Frustrating spins 1 on a 7-site fragment of the square lattice

All 7 sites have spin s = 1. H = Σ J Sᵢ·Sⱼ over 8 bonds:
J = 1 on 1–3, 2–4, 3–6, 6–7
J = −1 on 3–4, 4–5
J = x on 1–2, 4–7
As x rises from 0, bound the first point x* at which the ground state's total spin changes.

Bounds are rounded outwards (lower ones down, upper ones up), and the intercepts and slopes of the states' lines are rounded up.

Write H = A + xB. For x ≤ 0, Lieb–Mattis applies to the sublattices {1,2,6} and {3,4,5,7}, of spins 3×1 = 3 and 4×1 = 4, so S = 1. Let E be the lowest energy with S = 1, and F that of the other 7 sectors. Certified diagonalization (<0.1 s) gives, at x = 0:
S | multiplets | energy ≥ | slope ⟨B⟩ ≤
0 | 36 | −7.201 | 0.531
1 | 91 | −7.803 | 1.438
2 | 105 | −7.285 | 1.482
3 | 84 | −6.418 | 1.617
4 | 49 | −5.138 | 1.739
The 3 sectors left out have energy ≥ −3.426.

Split B into solvable pieces:
  S₁·S₂ ≥ −1×(1 + 1) = −2
  S₄·S₇ ≥ −1×(1 + 1) = −2
So B ≥ −2 − 2 = −4. By Weyl, F ≥ −7.285 − 4x while E's state at x = 0 gives E ≤ −7.802 + 1.438x, so x* ≥ 0.517/5.438 ≥ 0.0950.

E and F are concave, so they lie above their chords and below their states' lines ⟨A⟩ + x⟨B⟩. The spin holds while one of E's lines is under F's chords, and has changed once one of F's lines is under E's chords.
x = 2: E ≥ −11.679 with line −5.17 − 3.253x, and F ≥ −11.176 (S = 2) with line −4.6 − 3.287x.
  −7.802 + 1.438x minus F's chord is −0.517 at 0 and 6.25 at 2, so x* ≥ 2×0.517/6.767 ≥ 0.15.
x = 1: E ≥ −8.723 with line −6.149 − 2.573x, and F ≥ −8.189 (S = 2) with line −5.686 − 2.501x.
  −7.802 + 1.438x minus F's chord is −0.517 at 0 and 1.825 at 1, so x* ≥ 1×0.517/2.342 ≥ 0.22.
x = 0.5: E ≥ −7.64 with line −6.913 − 1.451x, and F ≥ −7.224 (S = 2) with line −6.61 − 1.224x.
  [0, 0.5] is safe: at worst, where two of E's lines meet at 0.889/2.889, −7.359 < −7.248.
  [0.5, 1] is safe: at worst, where two of E's lines meet at 0.764/1.122, −7.901 < −7.574.
  [1, 2] is safe: at worst, where two of E's lines meet at 0.979/0.68, −9.853 < −9.503.

So S = 1 for every x up to 2, and x* is larger, if it exists. Classical spins start to cant near 0.250. Further diagonalization finds a ground state with S = 1 at x = 3, 5 and 10.